The best shape of cluster for the periodic Anderson model on the simple cubic lattice at n = 9/5

Spin-½ electrons move on an infinite three-dimensional lattice. Each site i also has a second orbital, labelled i′. The bond vectors, in the lattice basis, are (1,0,0), (0,1,0), (0,0,1). Each site has six bonds.

  H = −Σ_bonds t T_ij + Σ_sites [U₂ d_i′ + ε′ n_i′ − v T_ii′],

with T_ij = Σ_σ (c†_iσ c_jσ + h.c.), n_i = n_i↑ + n_i↓ and d_i = n_i↑ n_i↓. Here t = 1, U₂ = 4, ε′ = −2 and v = 1. There are n = 9/5 electrons per site, and e is the ground-state energy per site.

Which of these clusters of four sites gives the highest lower bound on e? Sites are named by position, so 100 is the site at (1,0,0).
  (a) 000 001 010 101
  (b) 000 001 010 100
  (c) 000 001 010 011

Bounds are rounded outwards (lower ones down, upper ones up). Gaps come from the printed numbers.

Averaging a ground state over the lattice's symmetries keeps its energy and gives equivalent terms equal means. So if a cluster operator h has the same total coefficient, for each type of term, as one cell of H − μ Σ (n_i + n_i′), then e − 1.8μ = ⟨h⟩, which is at least the lowest level λ of h over all sectors of particle number and Sᶻ. Each bound has its own best μ, and a cluster's means refer to a mixture of the lowest states of h with the right density. A cell has three bonds, so with the sites numbered as listed, equal weights are:
cluster | bonds | shape | weight of a bond | of a site
(a) | 12 13 24 | path | 1 | 1/4
(b) | 12 13 14 | star | 1 | 1/4
(c) | 12 13 24 34 | 4-ring | 3/4 | 1/4

Upper bounds come from trial states. Uncorrelated sites, filled at random so as to minimize just the on-site terms, have energy about −3.0717. A Hartree–Fock state in a doubled cell (local spins up to 0.44 per orbital, hardly any net spin) gives e ≤ −4.2468. Separate rods holding 1/2 of the bonds, in matrix-product states of bond dimension 50, give e ≤ −3.8169. A gap is the distance from a lower bound to −4.2468, relative to the energy −3.0717 + 4.2468 = 1.1751 gained over the uncorrelated sites.

Each bound is at its best μ. N lists the particle numbers in one optimal mixture, with uncertified probabilities.
cluster | equal weights | optimized weights | gap | N | seconds
(a) | −6.4271 | −6.2283 | 169% | 7 (0.80), 8 (0.20) | 7
(b) | −6.0055 | −5.6749 | 122% | 6 (0.018), 7 (0.906), 10 (0.070), others (0.006) | 25
(c) | −5.5083 | −5.5083 | 107% | 7 (0.80), 8 (0.20) | 3

Cluster (c) is best either way. Here a cluster with more bonds always gives the better optimized bound. Reweighting helps (b) most, by 0.3306.

The weights of (a), at μ = −1.31, round to
  h = −0.88(T_11′ + T_22′)/2 − 0.12(T_33′ + T_44′)/2 − 1.46 T_12 − 1.54(T_13 + T_24)/2 + 3.45(d_1′ + d_2′)/2 + 0.55(d_3′ + d_4′)/2 − 0.55(n_1′ + n_2′)/2 − 0.14(n_3′ + n_4′)/2 + (n_1 + n_2)/2 + 0.31(n_3 + n_4)/2.
With 0, 1, 2, … electrons the lowest levels are about 0.00, −1.48, −2.96, −3.35, −3.64, −3.74, −3.831, −3.870, −3.870, −3.67, −3.45, −2.97, −2.36, −1.08, 0.41, 2.82, 5.24. The proved minimum gives e ≥ −3.8705 − 1.31 × 1.8 = −6.2285. A separate certificate, not shown, has less rounded coefficients, and its own minimum over all particle numbers gives −6.2283.

The weights of (b), at μ = −0.69, round to
  h = −T_11′ − 3(T_12 + T_13 + T_14)/3 + 4 d_1′ − 1.31 n_1′ + 0.69 n_1.
The levels are about 0.00, −2.07, −3.84, −4.433, −4.433, −4.433, −4.433, −4.433, −4.433, −4.433, −4.433, −4.433, −4.433, −4.433, −3.13, −0.52, 2.76. The proved minimum gives e ≥ −4.4329 − 0.69 × 1.8 = −5.6749.

For (c) the weights, at μ = −0.46, round to
  h = −(T_11′ + T_22′ + T_33′ + T_44′)/4 − 3(T_12 + T_13 + T_24 + T_34)/4 + 4(d_1′ + d_2′ + d_3′ + d_4′)/4 − 1.54(n_1′ + n_2′ + n_3′ + n_4′)/4 + 0.46(n_1 + n_2 + n_3 + n_4)/4.
The levels are about 0.00, −1.44, −2.89, −3.37, −3.85, −4.26, −4.650, −4.680, −4.680, −4.45, −4.19, −3.57, −2.93, −2.22, −1.51, 0.17, 1.84. The proved minimum gives e ≥ −4.6805 − 0.46 × 1.8 = −5.5085. A separate certificate with less rounded coefficients gives −5.5083.

The gap 1.2615 of (c) splits among the terms of H by the difference of their uncertified means:
term | coefficient per site | mean in the bound | in the best trial state | part of the gap
T_ii′ | −1 | 0.9092 | 0.6669 | 0.2423
T_ij | −3 | 0.9741 | 0.6034 | 1.1121
d_i′ | 4 | 0.0531 | 0.0346 | −0.0740
n_i′ | −2 | 0.9445 | 0.9540 | −0.0190
These approximate parts add up to 1.2614.

Two shapes can share H, each adding its own λ. Pairing (c) with (b) gains nothing at this precision. No other pair was tried.

Result: −5.5083 ≤ e ≤ −4.2468, a gap of 107%. The lower bound comes from the separate certificate for cluster (c).

With U₂ tripled, the optimized bounds become (a) −6.1822, (b) −5.6040 and (c) −5.3738, so the lead is unchanged.